Handy–Bessis bounds for the well x⁶ − x³ − 0.5x

A particle on the whole line has H = p² + V, with V = x⁶ − x³ − 0.5x and ħ = 2m = 1. Bound the lowest level, E₀.

Bounds, including derived ones, are rounded outwards (lower ones down, upper ones up). Widths come from the printed numbers.

The lowest state has no node, so μₜ = ∫xᵗψ dx are the moments of a positive measure. For a test function h, (H − E)h = R with
  R = −h″ + (x⁶ − x³ − 0.5x − E)h.
At E = E₀, ∫Rψ dx = 0. Taking h = xᵗ gives
  μₜ₊₆ − μₜ₊₃ − 0.5μₜ₊₁ − Eμₜ − t(t − 1)μₜ₋₂ = 0
With μ₀ = 1, in terms of E, μ₁, μ₂, μ₃, μ₄ and μ₅,
  μ₆ = E + 0.5μ₁ + μ₃
  μ₇ = Eμ₁ + 0.5μ₂ + μ₄
  μ₈ = 2 + Eμ₂ + 0.5μ₃ + μ₅
  μ₉ = E + 6.5μ₁ + μ₃ + Eμ₃ + 0.5μ₄

Their Hankel matrix must be positive. For instance,
  μ₄μ₆ − μ₅² = Eμ₄ + 0.5μ₁μ₄ + μ₃μ₄ − μ₅² ≥ 0
  μ₆μ₈ − μ₇² = 2E + μ₁ + E²μ₂ + 2μ₃ + 0.5Eμ₃ + Eμ₅ − E²μ₁² − 0.5Eμ₁μ₂ + 0.25μ₁μ₃ − 2Eμ₁μ₄ + 0.5μ₁μ₅ − 0.25μ₂² + Eμ₂μ₃ − μ₂μ₄ + 0.5μ₃² + μ₃μ₅ − μ₄² ≥ 0
Where that fails, some h has R > 0, which the integral above forbids at E₀. At E = 0,
  h = x⁴ − 2x³ − 6x² + 6x + 18
  h″ = 12x² − 12x − 12
  R = x¹⁰ − 2x⁹ − 6x⁸ + 5x⁷ + 20x⁶ + 5.5x⁵ − 5x⁴ − 15x³ − 15x² + 3x + 12
R is positive, with minimum 1.5 at x ≈ 0.874. As h > 0 too, the local energy E + R/h exceeds E, and E₀ > 0 (Barta).
At E = 1.5,
  h = x⁶ − x⁵ − 10x⁴ + 7x³ + 40x² − 12x − 54
  h″ = 30x⁴ − 20x³ − 120x² + 42x + 80
  R = x¹² − x¹¹ − 10x¹⁰ + 6x⁹ + 41x⁸ − 2.5x⁷ − 62x⁶ − 33.5x⁵ − 6.5x⁴ + 43.5x³ + 66x² + 3x + 1
R is positive, with minimum 0.97 at x ≈ −0.0233. Here h changes sign at x ≈ −1.56 and 1.64. Kept only where h < 0, so that hR < 0, the test function is a trial state of energy below E, so E₀ < 1.5.
The table has the best bounds found as more moments are used, each with an exactly checked h. Diagonalization guides the search for E. The interval's width is relative to the first excitation energy, E₁ − E₀ ≈ 3.22.

moments up to | matrix size | E₀ | width | seconds
x⁶ | 4 | ≥ −0.7 | — | 0.01
x⁸ | 5 | ≥ −0.7 | — | 0.01
x¹⁰ | 6 | ≥ 0.3 | — | 0.02
x¹² | 7 | [0.76, 1.34] | 0.18 | 0.02
x¹⁴ | 8 | [0.77, 1.11] | 0.11 | 0.02
x¹⁶ | 9 | [0.88, 1.05] | 0.053 | 0.03
x²⁰ | 11 | [0.961, 0.990] | 0.0090 | 0.06
x²⁴ | 13 | [0.9800, 0.9843] | 0.0013 | 0.09
x²⁸ | 15 | [0.98073, 0.98135] | 1.9×10⁻⁴ | 0.1
x³² | 17 | [0.98108, 0.981174] | 2.9×10⁻⁵ | 0.2
x⁴⁰ | 21 | [0.9811367, 0.9811386] | 5.9×10⁻⁷ | 0.3

Any positive factor may multiply both the measure and the test function, which changes the recursion. With moments up to x¹⁴, and factors scaled to the diagonalized state's size:

factor | E₀ | width
exp(−0.3x²) | [0.89, 1.13] | 0.075
exp(−0.7x²) | [0.92, 1.13] | 0.065
exp(−2x²) | [0.934, 1.13] | 0.061
exp(−0.16x⁴) | [0.953, 1.07] | 0.036
exp(−0.4x⁴) | ≤ 1.06 | —
exp(−x⁴) | ≤ 1.25 | —

With the factor exp(−0.16x⁴),
  R = −h″ + 1.28x³h′ + (0.5904x⁶ − x³ + 1.92x² − 0.5x − E)h
  0.5904μₜ₊₆ − μₜ₊₃ + 0.64(2t + 3)μₜ₊₂ − 0.5μₜ₊₁ − Eμₜ − t(t − 1)μₜ₋₂ = 0
At E = 0.94,
  h = x⁸ − 7x⁶ + 2x⁵ + 24x⁴ − 21x³ − 75x² + 58x + 159
  h′ = 8x⁷ − 42x⁵ + 10x⁴ + 96x³ − 63x² − 150x + 58
  h″ = 56x⁶ − 210x⁴ + 40x³ + 288x² − 126x − 150
  R = 0.5904x¹⁴ − 4.1328x¹² + 0.1808x¹¹ + 26.3296x¹⁰ − 5.8984x⁹ − 114.42x⁸ + 30.3832x⁷ + 233.4136x⁶ − 59.84x⁵ − 196.06x⁴ + 43.84x³ + 58.78x² − 8.02x + 0.54
R is positive, with minimum 0.20 at x ≈ −0.839. Also h > 0, so E₀ > 0.94.
At E = 1.1,
  h = x⁸ + 400x⁶ − 300x⁵ − 2000x⁴ + 2300x³ + 7700x² − 5900x − 15500
  h′ = 8x⁷ + 2400x⁵ − 1500x⁴ − 8000x³ + 6900x² + 15400x − 5900
  h″ = 56x⁶ + 12000x⁴ − 6000x³ − 24000x² + 13800x + 15400
  R = 0.5904x¹⁴ + 236.16x¹² − 178.12x¹¹ − 1168.64x¹⁰ + 957.42x⁹ + 8684.98x⁸ − 4179.36x⁷ − 25877.2x⁶ + 6878x⁵ + 29446x⁴ − 3760x³ − 11280x² + 440x + 1650
R is positive, with minimum 190 at x ≈ 0.556. Here h changes sign at x ≈ −1.53 and 1.82, so E₀ < 1.1.

moments up to | E₀ with this factor | width | seconds
x⁶ | ≥ −0.1 | — | 0.01
x⁸ | [−0.1, 2.7] | 0.87 | 0.02
x¹⁰ | [0.82, 1.8] | 0.30 | 0.02
x¹² | [0.82, 1.07] | 0.078 | 0.03
x¹⁴ | [0.953, 1.07] | 0.036 | 0.03
x¹⁶ | [0.954, 0.989] | 0.011 | 0.04
x²⁰ | [0.9791, 0.9819] | 8.7×10⁻⁴ | 0.07
x²⁴ | [0.98094, 0.98121] | 8.4×10⁻⁵ | 0.1
x²⁸ | [0.981122, 0.981144] | 6.8×10⁻⁶ | 0.1
x³² | [0.9811367, 0.98113845] | 5.4×10⁻⁷ | 0.2
x⁴⁰ | [0.98113799, 0.98113801] | 6.2×10⁻⁹ | 0.3

E₀ is concave in the coefficient of x³ in V, with slope ⟨x³⟩. The same method gives E₀ ≥ 0.9355031 at −1.2 and E₀ ≥ 1.020405 at −0.8. The chords to E₀ ≤ 0.98113801 at −1 put ⟨x³⟩ in [0.196, 0.229], and diagonalization gives 0.212.

Perturbation theory about the oscillator 1.96x², whose lowest state is exp(−0.7x²), multiplies that state by 1 + h₁ + h₂ + …, with
  h₁ = (35700x + 687x² + 9800x³ − 13125x⁴ − 4900x⁶)/82320
Its partial sums, of the terms as rounded, compare with the best bounds on E₀ as follows.

order | energy term | sum | (sum − nearer bound)/(E₁ − E₀)
0 and 1 | 18979/13720 ≈ 1.383 | 1.383 | 0.12
2 | ≈ −2.088 | −0.705 | −0.52
3 | ≈ 24.010 | 23.305 | 6.9
4 | ≈ −543.824 | −520.519 | −160

Let E* be the lowest level for V = x⁶ − 0.5x³ − 0.5x. With test functions exp(−0.16x⁴) h,
  R = −h″ + 1.28x³h′ + (0.5904x⁶ − 0.5x³ + 1.92x² − 0.5x − E)h
  0.5904μₜ₊₆ − 0.5μₜ₊₃ + 0.64(2t + 3)μₜ₊₂ − 0.5μₜ₊₁ − Eμₜ − t(t − 1)μₜ₋₂ = 0
  μ₆ = (1250E + 625μ₁ − 2400μ₂ + 625μ₃)/738
  μ₇ = (1250Eμ₁ + 625μ₂ − 4000μ₃ + 625μ₄)/738
  μ₈ = (2500 + 1250Eμ₂ + 625μ₃ − 5600μ₄ + 625μ₅)/738
At E = 0.8,
  h = x⁴ − x³ − 6x² + 3x + 14
  h′ = 4x³ − 3x² − 12x + 3
  h″ = 12x² − 6x − 12
  R = 0.5904x¹⁰ − 0.5904x⁹ − 3.5424x⁸ + 1.2712x⁷ + 15.8056x⁶ − 3.26x⁵ − 28.68x⁴ + 6.4x³ + 18.18x² − 3.4x + 0.8
R is positive, with minimum 0.64 at x ≈ 0.0915. Also h > 0, so E* > 0.8.
At E = 1.2,
  h = x⁶ − x⁵ − 7x⁴ + 7x³ + 30x² − 16x − 58
  h′ = 6x⁵ − 5x⁴ − 28x³ + 21x² + 60x − 16
  h″ = 30x⁴ − 20x³ − 84x² + 42x + 60
  R = 0.5904x¹² − 0.5904x¹¹ − 4.1328x¹⁰ + 3.6328x⁹ + 27.812x⁸ − 14.7664x⁷ − 87.7232x⁶ + 30.02x⁵ + 117.3x⁴ − 25.6x³ − 55.36x² + 6.2x + 9.6
R is positive, with minimum 0.93 at x ≈ −0.552. Here h changes sign at x ≈ −1.67 and 1.92, so E* < 1.2.
Moments up to x⁴⁰ put E* in [1.06824040, 1.06824043], and E* − E₀ in [0.08710239, 0.08710244].